A copper complex with 2 nuclei, in a field

An electron spin 1/2 has H = 200 Sᶻ + Σ A S·I (model values, MHz) with 1 × ¹H (I = 1/2, A = 40) and 1 × ⁶³Cu (I = 3/2, A = −50). Bound the lowest energy E at M = Sᶻ + Σ Iᶻ = −1/2 and 1/2.

Bounds are rounded outwards (lower ones down, upper ones up), and the pieces' minima and the coefficients in Hψ/ψ are rounded down. Gains and percentages come from the printed bounds.

A star of bonds has no sign problem, so by Perron–Frobenius each group's total spin K is maximal in the lowest state, K = (1/2, 3/2). Give each a piece A S·K + βSᶻ − μm, with m = Sᶻ + Kᶻ. These sum to H − μM if Σβ = 200 + μ, and then E ≥ μM + the sum of their minima. Their lower Breit–Rabi levels are −A/4 − μm − ½√(A²(K+½)² + 2Aβm + β²), or AK/2 ± β/2 − μm in the stretched states m = ±(K+½). With μ = 0, β = (200, 0) gives E ≥ −111.981 − 37.500 = −149.481 at every M.

Barta's bound is E ≥ min Hψ/ψ for any ψ > 0, with the off-diagonal elements made negative. View a group as 2K qubits with n up, and take ψ = Π zⁿ. To the diagonal energy, flip-flops add −Σ|A|z(2K − n)/2 with the electron up, and −Σ|A|n/(2z) with it down.

M = −1/2. The basis state Sᶻ = −1/2, Kᶻ = (1/2, −1/2) gives E ≤ −(200 + 40×1/2 + 50×1/2)/2 = −122.5. With μ = 18 the minima are:
  A = 40, β = 84, at m = 0: −10 − ½√(40² + 84²) ≥ −56.519
  A = −50, β = 134, at m = −1: 12.5 + 18 − ½√(100² + 13400 + 134²) ≥ −71.181
So E ≥ −56.519 − 71.181 − 9 = −136.7. With z = (4.3, 3), Hψ/ψ is at least:
  electron up, Σn = 1: −183.5 + 106n₁ + 50n₂, least at (0, 1): −133.5
  electron down, Σn = 2: −127.5 − 24.652n₁ + 16.666n₂, least at (1, 1): −135.486
So E ≥ −135.486 by Barta. Diagonalizing 4 states certifies [−131.3579, −131.3578], with ⟨Kᶻ⟩ ≈ (0.48, −0.51).

M = 1/2. The basis state Sᶻ = −1/2, Kᶻ = (1/2, 1/2) gives E ≤ −(200 + 40×1/2 − 50×1/2)/2 = −97.5. With μ = 24 the minima are:
  A = 40, β = 64, at m = 0: −10 − ½√(40² + 64²) ≥ −47.736
  A = −50, β = 160, at m = 0: 12.5 − ½√(100² + 160²) ≥ −81.840
So E ≥ −47.736 − 81.840 + 12 = −117.576. With z = (3.65, 4.72), Hψ/ψ is at least:
  electron up, Σn = 2: −299.5 + 93n₁ + 93n₂, least at (1, 1): −113.5
  electron down, Σn = 3: −127.5 − 25.48n₁ + 19.703n₂, least at (1, 2): −113.574
So E ≥ −113.574 by Barta. Diagonalizing 4 states certifies [−110.7792, −110.7791], with ⟨Kᶻ⟩ ≈ (0.48, 0.47).

Each bound's distance from the upper end of E's enclosure, relative to that end's gain below the basis state. The last two bounds optimize a log ψ that is quadratic in the n's:
M | gain | pieces | Barta | quadratic, lower | quadratic, upper
−1/2 | 8.8578 | 60% | 47% | −131.3579 (<0.01%) | −131.3578 (<0.01%)
1/2 | 13.2791 | 51% | 21% | −110.7792 (<0.01%) | −110.7791 (<0.01%)